Grand potential of free fermions on a two-dimensional net with coordination 4 and 6 at T = 1

The infinite net has sites A, B and C in each cell (r₁,r₂). The bonds are A–A(1,0), A–C, A–C(0,−1), B–B(1,0), B–C, B–C(0,−1), C–C(1,0) and their translates, where a bare letter means cell 0. Spinless fermions hop with the one-particle matrix h, whose elements are −1 on every bond, at zero chemical potential. With Boltzmann's constant 1, bound W = −T ln 2 − Ω, where Ω is the grand potential per site.

Bounds are rounded outwards (lower ones down, upper ones up), and the gaps between them come from the printed numbers.

Over h's eigenvalues ε, Ω = ⟨ε⟩/2 − T⟨ln 2cosh(ε/2T)⟩. So W is the mean of g(x) = ln cosh((1/2)√x) over the spectrum of x = h². As a sum of T ln(1 + x/ν²) over Matsubara frequencies ν, g has derivatives of alternating sign. The absolute entries of h map the site weights (2, 2, 3) to (10, 10, 14), at most 5 times as much, so x ≤ 25.

Summing the squares in a row of hᵏ gives the diagonal of h²ᵏ.
At A and B, h²: 4×1² = 4; h⁴: 4² + 5×2² + 6×1² = 42; h⁶: 2×12² + 2×9² + 2×6² + 12×3² + 2×2² + 2×1² = 640; h⁸: 42² + 5×36² + 4×20² + 2×16² + 2×12² + 4×8² + 8×6² + 4×4² + 4×2² + 2×1² = 11270.
At C, h²: 6×1² = 6; h⁴: 6² + 10×2² + 2×1² = 78; h⁶: 2×15² + 4×12² + 4×6² + 8×3² + 4×2² + 2×1² = 1260; h⁸: 78² + 2×40² + 8×36² + 2×28² + 4×12² + 8×8² + 10×4² + 2×1² = 22470.

For k = 0, 1, …, the moments mₖ = ⟨xᵏ⟩ begin 1, 14/3, 54, 2540/3, 45010/3, 282828, 5537532, 111287176. The means of (25 − x)xᵏ begin 61/3, 188/3, 1510/3, 18490/3, 276766/3, 1533168.

A Gauss, Radau or Lobatto rule replaces the spectrum by a few weighted nodes with the same moments up to order K, fixing none, one or both ends of x's range as nodes. The others are the roots of a polynomial that is orthogonal under the weight which vanishes at those ends. The rule integrates a Hermite interpolant of g, whose remainder has one sign, so rules with a node at 0 give lower bounds and the others upper bounds.
K = 1: Lobatto gives (61/75) g(0) + (14/75) g(25), so W ≥ 0.338.
   Gauss gives g(14/3), so W ≤ 0.497.
K = 2: Radau gives (145/243) g(0) + (98/243) g(81/7), so W ≥ 0.419.
   Radau gives 0.9277 g(188/61) + (290/4011) g(25) ≈ 0.3192 + 0.1311, so W ≤ 0.451.
K = 3: Lobatto gives 0.5012 g(0) + 0.45982 g(755/94) + 0.038938 g(25) ≈ 0 + 0.3591 + 0.0706, so W ≥ 0.4297.
   Gauss, from the roots of 145x² − 2676x + 4658, gives 0.8131737 g(1.945814) + 0.186826 g(16.5094) ≈ 0.183565 + 0.253241, so W ≤ 0.4369.
K = 4: Radau, from the roots of 2329x² − 54665x + 210005, gives 0.3841 g(0) + 0.4936 g(4.840) + 0.12225 g(18.632) ≈ 0 + 0.2527 + 0.1807, so W ≥ 0.4334.
   Radau, from the roots of 28383x² − 422005x + 598010, gives 0.7574 g(1.586) + 0.22190 g(13.282) + 0.02072 g(25) ≈ 0.1412 + 0.2563 + 0.0376, so W ≤ 0.4351.
K = 5: Lobatto, from the roots of 299005x² − 6028027x + 19009140, gives 0.3351 g(0) + 0.505861 g(3.91292) + 0.147159 g(16.2474) + 0.0118532 g(25) ≈ 0 + 0.215229 + 0.197172 + 0.021497, so W ≥ 0.43389.
   Gauss, from the roots of 242003x³ − 7207370x² + 50006227x − 49060286, gives 0.663917 g(1.17093) + 0.249854 g(8.69157) + 0.0862287 g(19.9197) ≈ 0.092774 + 0.207887 + 0.133645, so W ≤ 0.43431.

Gaps are relative to the last row's midpoint, W ≈ 0.434, and K = 9 is skipped.
K | W ≥ | W ≤ | gap/W
6 | 0.43408 | 0.43419 | 0.025%
7 | 0.434107 | 0.434135 | 0.0065%
8 | 0.4341192 | 0.4341264 | 0.0017%
10 | 0.43412221 | 0.43412272 | 0.00012%
11 | 0.43412235 | 0.43412250 | 3.5×10⁻⁵%
These rules and 20 exact moments took 0.09 s. The high-temperature series begins 7/12 − 9/32 + 127/432 − 10931/27648 ≈ 0.2007, with growing terms from the second on. Over a range of T, K = 8 gives:
T | W ≥ | W ≤
4 | 0.141703 | 0.141704
2 | 0.263447 | 0.263448
1 | 0.434119 | 0.434127
1/2 | 0.60523 | 0.60613
1/4 | 0.7270 | 0.7367

Now reverse the hopping's sign on the A–C(0,−1) bonds.
At A and B, h²: 4×1² = 4; h⁴: 4² + 4×2² + 6×1² = 38; h⁶: 2×10² + 2×9² + 12×3² + 2×1² = 472.
At C, h²: 6×1² = 6; h⁴: 6² + 8×2² + 2×1² = 70; h⁶: 2×15² + 4×10² + 8×3² + 2×1² = 924.
The moments become 1, 14/3, 146/3, 1868/3, 25810/3, 369764/3, …, first differing at m₂. With the same K for both models, it takes K = 4 to prove that this lowers Ω, by W ≥ 0.4386 against the old bound, W ≤ 0.4351.